Ground-state bootstrap of a Fermi–Pasta–Ulam–Tsingou chain with fixed ends

On the whole of ℝ⁴, with ħ = 1, H = ½(p_x² + p_y² + p_z² + p_w²) + V and
  V = 0.5[x⁴ + (y − x)⁴ + (z − y)⁴ + (w − z)⁴ + w⁴] + 3(x² + y² + z² + w²).
Bound the ground energy E₀ on both sides.

Bounds, including derived ones, are rounded outwards (lower ones down, upper ones up). Widths, growth factors and percentages come from the printed numbers, and keep two significant digits.

Expanded, V = x⁴ − 2x³y + 3x²y² − 2xy³ + y⁴ − 2y³z + 3y²z² − 2yz³ + z⁴ − 2z³w + 3z²w² − 2zw³ + w⁴ + 3x² + 3y² + 3z² + 3w². The ground state is invariant under (x, y, z, w) → (−x, −y, −z, −w) and (x, y, z, w) → (w, z, y, x). The partial derivatives of V are
  V_x = 4x³ − 6x²y + 6xy² − 2y³ + 6x
  V_y = −2x³ + 6x²y − 6xy² + 4y³ − 6y²z + 6yz² − 2z³ + 6y
  V_z = −2y³ + 6y²z − 6yz² + 4z³ − 6z²w + 6zw² − 2w³ + 6z
  V_w = −2z³ + 6z²w − 6zw² + 4w³ + 6w
Stationarity, ⟨[H, O]⟩ = 0, gives
  O = xp_x: ⟨p_x²⟩ = 4⟨x⁴⟩ − 6⟨x³y⟩ + 6⟨x²y²⟩ − 2⟨xy³⟩ + 6⟨x²⟩
  O = yp_y: ⟨p_y²⟩ = −2⟨x³y⟩ + 6⟨x²y²⟩ − 6⟨xy³⟩ + 4⟨y⁴⟩ − 6⟨y³z⟩ + 6⟨y²z²⟩ − 2⟨yz³⟩ + 6⟨y²⟩
  O = xp_y − yp_x: −2⟨x⁴⟩ + 2⟨x³y⟩ − 2⟨xy³⟩ − 6⟨xy²z⟩ + 6⟨xyz²⟩ − 2⟨xz³⟩ + 2⟨y⁴⟩ = 0
  O = xp_z − zp_x: −4⟨x³z⟩ + 6⟨x²yz⟩ − 2⟨xy³⟩ − 6⟨xyz²⟩ + 4⟨xz³⟩ − 6⟨xz²w⟩ + 6⟨xzw²⟩ − 2⟨xw³⟩ + 2⟨y³z⟩ = 0
  O = yp_w − wp_y: 2⟨x³w⟩ − 6⟨x²yw⟩ + 6⟨xy²w⟩ − 4⟨y³w⟩ + 6⟨y²zw⟩ − 2⟨yz³⟩ − 6⟨yzw²⟩ + 4⟨yw³⟩ + 2⟨z³w⟩ = 0
  O = zp_w − wp_z: 2⟨y³w⟩ − 6⟨y²zw⟩ + 6⟨yz²w⟩ − 2⟨z⁴⟩ + 2⟨z³w⟩ − 2⟨zw³⟩ + 2⟨w⁴⟩ = 0
So E₀ = ⟨ε⟩, with ε = 3x⁴ − 6x³y + 9x²y² − 6xy³ + 3y⁴ − 6y³z + 9y²z² − 6yz³ + 3z⁴ − 6z³w + 9z²w² − 6zw³ + 3w⁴ + 6x² + 6y² + 6z² + 6w².

Every state has ⟨O†O⟩ ≥ 0, and the ground state also has ⟨O†[H, O]⟩ ≥ 0, as O cannot lower its energy. For O = ∂_x + W, with a polynomial W, these are ⟨P⟩ ≥ 0 and ⟨N⟩ ≥ 0, where
  P = xV_x + W² − W_x, N = ½V_xx − 2WV_x + 0.5|∇W|², and likewise in the other variables.

From below:
  O = ∂_x + 2.7x − 0.14y − 0.01z + 0.01w: P₁ = 4x⁴ − 6x³y + 6x²y² − 2xy³ + 13.29x² − 0.756xy − 0.054xz + 0.054xw + 0.0196y² + 0.0028yz − 0.0028yw + 0.0001z² − 0.0002zw + 0.0001w² − 2.7
  O = ∂_y − 0.14x + 2.7y − 0.15z − 0.01w: P₂ = −2x³y + 6x²y² − 6xy³ + 4y⁴ − 6y³z + 6y²z² − 2yz³ + 0.0196x² − 0.756xy + 0.042xz + 0.0028xw + 13.29y² − 0.81yz − 0.054yw + 0.0225z² + 0.003zw + 0.0001w² − 2.7
  O = ∂_z − 0.01x − 0.15y + 2.7z − 0.14w: P₃ = −2y³z + 6y²z² − 6yz³ + 4z⁴ − 6z³w + 6z²w² − 2zw³ + 0.0001x² + 0.003xy − 0.054xz + 0.0028xw + 0.0225y² − 0.81yz + 0.042yw + 13.29z² − 0.756zw + 0.0196w² − 2.7
  O = ∂_w + 0.01x − 0.01y − 0.14z + 2.7w: P₄ = −2z³w + 6z²w² − 6zw³ + 4w⁴ + 0.0001x² − 0.0002xy − 0.0028xz + 0.054xw + 0.0001y² + 0.0028yz − 0.054yw + 0.0196z² − 0.756zw + 13.29w² − 2.7
  ε − 0.5P₁ − 0.5P₂ − 0.5P₃ − 0.5P₄ = x⁴ − 2x³y + 3x²y² − 2xy³ + y⁴ − 2y³z + 3y²z² − 2yz³ + z⁴ − 2z³w + 3z²w² − 2zw³ + w⁴ − 0.6549x² + 0.7546xy + 0.0344xz − 0.0568xw − 0.6661y² + 0.8072yz + 0.0344yw − 0.6661z² + 0.7546zw − 0.6549w² + 5.4
This is 5.13 plus a sum of squares, whose exact Gram matrix has size 11.
Hence E₀ ≥ 5.13.

From above:
  O = ∂_x + 3.1x − 0.2y: N₅ = −24.8x⁴ + 38.8x³y − 39.6x²y² + 14.8xy³ − 0.8y⁴ − 31.2x² − 3.6xy + 3y² + 7.825
  O = ∂_y − 0.2x + 3.3y − 0.1z: N₆ = −0.8x⁴ + 15.6x³y − 0.4x³z − 42x²y² + 1.2x²yz + 41.2xy³ − 3.6xy²z + 2.4xyz² − 0.8xz³ − 26.4y⁴ + 40.4y³z − 40.8y²z² + 14.4yz³ − 0.4z⁴ + 3x² − 3.6xy − 33.6y² − 4.8yz + 3z² + 8.47
  O = ∂_z − 0.1y + 3.3z − 0.2w: N₇ = −0.4y⁴ + 14.4y³z − 0.8y³w − 40.8y²z² + 2.4y²zw + 40.4yz³ − 3.6yz²w + 1.2yzw² − 0.4yw³ − 26.4z⁴ + 41.2z³w − 42z²w² + 15.6zw³ − 0.8w⁴ + 3y² − 4.8yz − 33.6z² − 3.6zw + 3w² + 8.47
  O = ∂_w − 0.2z + 3.1w: N₈ = −0.8z⁴ + 14.8z³w − 39.6z²w² + 38.8zw³ − 24.8w⁴ + 3z² − 3.6zw − 31.2w² + 7.825
  −ε − 0.18N₅ − 0.17N₆ − 0.17N₇ − 0.18N₈ = 1.6x⁴ − 3.636x³y + 0.068x³z + 5.268x²y² − 0.204x²yz − 3.668xy³ + 0.612xy²z − 0.408xyz² + 0.136xz³ + 1.7y⁴ − 3.316y³z + 0.136y³w + 4.872y²z² − 0.408y²zw − 3.316yz³ + 0.612yz²w − 0.204yzw² + 0.068yw³ + 1.7z⁴ − 3.668z³w + 5.268z²w² − 3.636zw³ + 1.6w⁴ − 0.894x² + 1.26xy − 1.338y² + 1.632yz − 1.338z² + 1.26zw − 0.894w² − 5.6968
This is −6.17 plus a sum of squares, whose exact Gram matrix has size 10.
Hence E₀ ≤ 6.17.

Give weight 1 to x, y, z and w and weight 2 to each momentum. Both conditions, for all O up to a total weight, and stationarity, for products of two such O, form a semidefinite program in the moments. Its least and greatest ⟨H⟩ bound E₀, and its duals are checked exactly. The width between the bounds is relative to the zero-point energy, E₀ − min V ≈ 5.52.

constraints | free moments | lower | upper | width | seconds
⟨V⟩ with position moments only | 25 | 0 | none | — | 0.04
weight 2, without ⟨O†[H, O]⟩ ≥ 0 | 23 | 5.16 | none | — | 0.05
weight 2 (19 operators) | 23 | 5.16 | 6.07 | 0.16 | 0.09
weight 3 (55 operators) | 79 | 5.52039 | 5.539 | 0.0034 | 0.7
weight 4 (140 operators) | 209 | 5.5213265 | 5.521423 | 1.7×10⁻⁵ | 13

Trial states give E₀ ≤ 5.575 (Hartree product) and E₀ ≤ 5.5213291 (15 oscillator states a variable). The bootstrap's upper bound passes the first at weight 3.

With constraints left out at weight 3, each bound's distance from the opposite end of the best interval, [5.5213265, 5.5213291], grows by the factor in brackets:

restriction | lower | upper
no O above weight 2 mixes variables | 5.38 (×150) | 5.73 (×12)
⟨O†O⟩ only without momenta | 3.31 (×2400) | 5.96 (×25)
⟨O†O⟩ only to weight 2 | 5.16 (×380) | 6.07 (×31)
no O of weight 3 acts on x or w | 5.33 (×200) | 5.80 (×16)
no O of weight 3 acts on y or z | 5.30 (×240) | 5.88 (×20)

The same constraints bound other means. The further columns are uncertified.

mean of | certified at weight 3 | a loose optimum at weight 2, without ⟨O†[H, O]⟩ ≥ 0 | Hartree product state
x² | [0.1707, 0.1720] | 0.19 | 0.17
y² | [0.1660, 0.1674] | 0.18 | 0.16
xy | [0.0161, 0.0173] | 0.0094 | 0 within 10⁻⁴
yw | [0.00201, 0.00284] | 0.0011 | 0 within 10⁻⁴
x⁴ | [0.0859, 0.0879] | 0.040 | 0.082
p_x² | [1.4730, 1.4797] | 1.34 | 1.49

The covariance of x and y is in [0.0161, 0.0173], so they are correlated. The variance of y is at least 0.166, so the dipole sum rule makes its polarizability at least 4 × 0.166² ≥ 0.110. A Gaussian with variances 0.17, 0.16, 0.16 and 0.17 gives E₀ ≤ 5.5801, above the best upper bound by 1.1% of the zero-point energy.